Handy–Bessis bounds for the well 0.5x⁸ + 0.5x⁷

A particle on the whole line has H = ½p² + V, with V = 0.5x⁸ + 0.5x⁷ and ħ = m = 1. Bound the lowest level, E₀.

Bounds, including derived ones, are rounded outwards (lower ones down, upper ones up). Widths come from the printed numbers.

The lowest state has no node, so μₜ = ∫xᵗψ dx are the moments of a positive measure. For a test function h, (H − E)h = R with
  R = −0.5h″ + (0.5x⁸ + 0.5x⁷ − E)h.
At E = E₀, ∫Rψ dx = 0. Taking h = xᵗ gives
  0.5μₜ₊₈ + 0.5μₜ₊₇ − Eμₜ − 0.5t(t − 1)μₜ₋₂ = 0
With μ₀ = 1, in terms of E, μ₁, μ₂, μ₃ and μ₇,
  μ₈ = 2E − μ₇
  μ₉ = −2E + 2Eμ₁ + μ₇
  μ₁₀ = 2 + 2E − 2Eμ₁ + 2Eμ₂ − μ₇
  μ₁₁ = −2 − 2E + 6μ₁ + 2Eμ₁ − 2Eμ₂ + 2Eμ₃ + μ₇

Their Hankel matrix must be positive. For instance,
  μ₆μ₈ − μ₇² = 2Eμ₆ − μ₆μ₇ − μ₇² ≥ 0
  μ₈μ₁₀ − μ₉² = 4E + 4E²μ₁ + 4E²μ₂ − 2μ₇ − 4E²μ₁² − 2Eμ₁μ₇ − 2Eμ₂μ₇ ≥ 0
Where that fails, some h has R > 0, which the integral above forbids at E₀. At E = 0.3,
  h = x⁴ + x³ − 10x² − 5x + 27
  h″ = 12x² + 6x − 20
  R = 0.5x¹² + x¹¹ − 4.5x¹⁰ − 7.5x⁹ + 11x⁸ + 13.5x⁷ − 0.3x⁴ − 0.3x³ − 3x² − 1.5x + 1.9
R is positive, with minimum 0.23 at x ≈ −0.940. As h > 0 too, the local energy E + R/h exceeds E, and E₀ > 0.3 (Barta).
At E = 0.8,
  h = x⁶ − 14x⁴ − 3x³ + 70x² + 14x − 90
  h″ = 30x⁴ − 168x² − 18x + 140
  R = 0.5x¹⁴ + 0.5x¹³ − 7x¹² − 8.5x¹¹ + 33.5x¹⁰ + 42x⁹ − 38x⁸ − 45x⁷ − 0.8x⁶ − 3.8x⁴ + 2.4x³ + 28x² − 2.2x + 2
R is positive, with minimum 2.0 at x ≈ 0.0391. Here h changes sign at x ≈ −1.54 and 1.24. Kept only where h < 0, so that hR < 0, the test function is a trial state of energy below E, so E₀ < 0.8.
The table has the best bounds found as more moments are used, each with an exactly checked h. Diagonalization guides the search for E. The interval's width is relative to the first excitation energy, E₁ − E₀ ≈ 1.64.

moments up to | matrix size | E₀ | width | seconds
x⁸ | 5 | ≥ −0.03 | — | 0.02
x¹⁰ | 6 | ≥ −0.03 | — | 0.02
x¹² | 7 | ≥ 0.36 | — | 0.03
x¹⁴ | 8 | [0.510, 0.72] | 0.13 | 0.04
x¹⁶ | 9 | [0.512, 0.608] | 0.059 | 0.04
x²⁰ | 11 | [0.549, 0.573] | 0.015 | 0.07
x²⁴ | 13 | [0.5546, 0.5599] | 0.0032 | 0.1
x²⁸ | 15 | [0.55888, 0.5598] | 5.6×10⁻⁴ | 0.2
x³² | 17 | [0.55890, 0.559060] | 9.8×10⁻⁵ | 0.2
x⁴⁰ | 21 | [0.5590267, 0.5590307] | 2.4×10⁻⁶ | 0.4

Any positive factor may multiply both the measure and the test function, which changes the recursion. With moments up to x¹⁴, and factors scaled to the diagonalized state's size:

factor | E₀ | width
exp(−0.3x²) | [0.48, 0.76] | 0.17
exp(−0.8x²) | [0.38, 0.65] | 0.16
exp(−2x²) | [0.43, 0.78] | 0.21
exp(−0.2x⁴) | [0.41, 0.63] | 0.13
exp(−0.5x⁴) | [−0.68, 0.64] | 0.80
exp(−x⁴) | ≤ 0.79 | —

None of these factors narrows the interval.

Let E* be the lowest level for V = 0.5x⁸ + 0.25x⁷. With test functions h,
  R = −0.5h″ + (0.5x⁸ + 0.25x⁷ − E)h
  0.5μₜ₊₈ + 0.25μₜ₊₇ − Eμₜ − 0.5t(t − 1)μₜ₋₂ = 0
  μ₈ = 2E − 0.5μ₇
  μ₉ = −E + 2Eμ₁ + 0.25μ₇
  μ₁₀ = 2 + 0.5E − Eμ₁ + 2Eμ₂ − 0.125μ₇
At E = 0.54,
  h = x⁶ + 2x⁴ + 1.2x³ − 34x² − 4x + 62.5
  h″ = 30x⁴ + 24x² + 7.2x − 68
  R = 0.5x¹⁴ + 0.25x¹³ + x¹² + 1.1x¹¹ − 16.7x¹⁰ − 10.5x⁹ + 30.25x⁸ + 15.625x⁷ − 0.54x⁶ − 16.08x⁴ − 0.648x³ + 6.36x² − 1.44x + 0.25
R is positive, with minimum 0.11 at x ≈ −0.904. Also h > 0, so E* > 0.54.
At E = 0.8,
  h = x⁶ − 15x⁴ − 2x³ + 75x² + 10x − 95
  h″ = 30x⁴ − 180x² − 12x + 150
  R = 0.5x¹⁴ + 0.25x¹³ − 7.5x¹² − 4.75x¹¹ + 37x¹⁰ + 23.75x⁹ − 45x⁸ − 23.75x⁷ − 0.8x⁶ − 3x⁴ + 1.6x³ + 30x² − 2x + 1
R is positive, with minimum 0.97 at x ≈ 0.0333. Here h changes sign at x ≈ −1.49 and 1.27, so E* < 0.8.
Moments up to x⁴⁰ put E* in [0.6016966, 0.6016992], and E* − E₀ in [0.0426659, 0.0426725].